Replacing the long-range repulsion in a 14-dot piece of the square lattice by a short-range lower bound

The dots, with one orbital each, lie on a square grid:

     1   2   3   4
 5   6       7   8
 9  10  11  12
        13  14

The 17 nearest-neighbour bonds are 1–2–3–4, 5–6, 7–8, 9–10–11–12, 13–14, 1–6, 3–7, 4–8, 5–9, 6–10, 7–12, 11–13 and 12–14. The Hamiltonian is H = −t Σ hᵢⱼ + U Σ nᵢ↑nᵢ↓ + Σ Vᵢⱼnᵢnⱼ, where hᵢⱼ = Σσ (c†ᵢσ cⱼσ + h.c.) hops along a bond. Here t = 1 and U = 6, so energies are in units of t. The last sum has each pair of dots once. At r spacings apart, Vᵢⱼ is 1.6/r rounded to 0.01.

E₀ is the lowest energy of this finite extended Hubbard model with three electrons. How much of the repulsion can a short-range model keep, while staying below it as an operator?

Bounds are rounded outwards (lower ones down, upper ones up), and the uniform repulsion W is rounded down. Errors come from the printed numbers.

Up to one-body terms the repulsion is ½Σᵢⱼ Vᵢⱼnᵢnⱼ, with Vᵢᵢ = U. Some of its rows are:
dot 1: 6.00, 1.60, 0.80, 0.53, 1.13, 1.60, 0.72, 0.51, 0.72, 0.80, 0.72, 0.57, 0.51, 0.44
dot 2: 1.60, 6.00, 1.60, 0.80, 0.72, 1.13, 1.13, 0.72, 0.57, 0.72, 0.80, 0.72, 0.53, 0.51
dot 3: 0.80, 1.60, 6.00, 1.60, 0.51, 0.72, 1.60, 1.13, 0.44, 0.57, 0.72, 0.80, 0.51, 0.53
dot 4: 0.53, 0.80, 1.60, 6.00, 0.39, 0.51, 1.13, 1.60, 0.36, 0.44, 0.57, 0.72, 0.44, 0.51
dot 5: 1.13, 0.72, 0.51, 0.39, 6.00, 1.60, 0.53, 0.40, 1.60, 1.13, 0.72, 0.51, 0.57, 0.44
dot 6: 1.60, 1.13, 0.72, 0.51, 1.60, 6.00, 0.80, 0.53, 1.13, 1.60, 1.13, 0.72, 0.72, 0.57

Put xᵢ = nᵢ − ρᵢ, with ρ = (0.09, 0.09, 0.3, 0.26, 0.24, 0.25, 0.22, 0.19, 0.23, 0.23, 0.22, 0.25, 0.2, 0.23) rounded from the density of H's numerical ground state, so that Σxᵢ = 0; all eigenvalues below are on such neutral vectors. If V − W is positive semidefinite on them, dropping ½x·(V − W)x can only lower the energy. This is Onsager's argument, and it leaves the repulsion W and a one-body potential. The simpler model's ground state, tried in the full H, also gives an upper bound. A uniform on-site W can be as large as V's least eigenvalue, 3.793, whose charge pattern is (0.12, −0.14, 0.35, −0.20, 0.08, −0.13, −0.38, 0.15, −0.17, 0.30, −0.37, 0.48, 0.21, −0.29). With W = 3.79, the dropped term's mean in H's numerical ground state is spread over V's eigenvectors as follows.

eigenvalue v | ⟨x²⟩ along it | ½(v − 3.79)⟨x²⟩
3.793 | 0.2336 | 0.0004
3.822 | 0.2337 | 0.004
3.897 | 0.2117 | 0.011
4.121 | 0.1520 | 0.025
4.328 | 0.2222 | 0.060
4.426 | 0.2254 | 0.072
4.515 | 0.2073 | 0.075
4.930 | 0.2153 | 0.123
5.212 | 0.2044 | 0.145
5.275 | 0.2061 | 0.153
6.016 | 0.1235 | 0.137
7.772 | 0.0647 | 0.129
8.565 | 0.0393 | 0.094

A small semidefinite program then chooses, for each of three ranges, a W that is positive semidefinite on neutral vectors and makes that mean nearly least, and V − W ⪰ 0 is checked exactly after rounding. The longest-ranged W is not shown. The table has each entry where some W isn't 0.

dot or pair | V | W on-site | W up to one bond
1 | 6.00 | 4.16 | 4.59
2 | 6.00 | 3.83 | 4.58
3 | 6.00 | 3.58 | 4.80
4 | 6.00 | 4.02 | 5.13
5 | 6.00 | 4.11 | 4.62
6 | 6.00 | 3.80 | 4.11
7 | 6.00 | 3.70 | 4.33
8 | 6.00 | 3.99 | 4.45
9 | 6.00 | 3.85 | 5.15
10 | 6.00 | 3.62 | 4.51
11 | 6.00 | 3.71 | 4.16
12 | 6.00 | 3.67 | 4.62
13 | 6.00 | 4.13 | 4.44
14 | 6.00 | 3.89 | 5.02
1–2 | 1.60 | 0 | 0.65
1–6 | 1.60 | 0 | 0.30
2–3 | 1.60 | 0 | 0.60
3–4 | 1.60 | 0 | 0.63
3–7 | 1.60 | 0 | 0.30
4–8 | 1.60 | 0 | 0.59
5–6 | 1.60 | 0 | 0.15
5–9 | 1.60 | 0 | 0.63
6–10 | 1.60 | 0 | 0.22
7–8 | 1.60 | 0 | 0.26
7–12 | 1.60 | 0 | 0.46
9–10 | 1.60 | 0 | 0.55
10–11 | 1.60 | 0 | 0.36
11–12 | 1.60 | 0 | 0.32
11–13 | 1.60 | 0 | 0.18
12–14 | 1.60 | 0 | 0.53
13–14 | 1.60 | 0 | 0.50

Each interacting model's energy is certified by Cholesky factorization in every spin sector, in about 0.2 s. The best determinant found gives −4.5808, which is 0.0917 above the last row's upper bound. Errors are measured from that bound, as shares of this correlation energy.

W | largest eigenvalue of V − W | dropped term's mean in H's state | Σ⟨nᵢ↑nᵢ↓⟩ in the simpler model | E₀ ≥ | E₀ ≤ | lower bound's error
none (Hartree) | 8.57 | 5.461 | 0.17 | −10.6184 | −3.4293 | 6484%
uniform on-site | 4.78 | 1.028 | 0.03 | −5.7894 | −4.5365 | 1218%
on-site | 4.72 | 0.966 | 0.04 | −5.7259 | −4.5462 | 1149%
up to one bond | 3.10 | 0.343 | 0.02 | −5.0511 | −4.6260 | 413%
up to two bonds | 1.76 | 0.149 | 0.02 | −4.8258 | −4.6673 | 167%
all of V | 0.00 | 0.000 | 0.01 | −4.6726 | −4.6725 | –

Cutting V off in the fluctuations x, while keeping the one-body potential, isn't safe. Taking U alone or U and the bonds' Vᵢⱼ as W leaves least eigenvalues of −2.21 and −2.05 in V − W, and gives energies of about −3.158 and −4.207, both above E₀.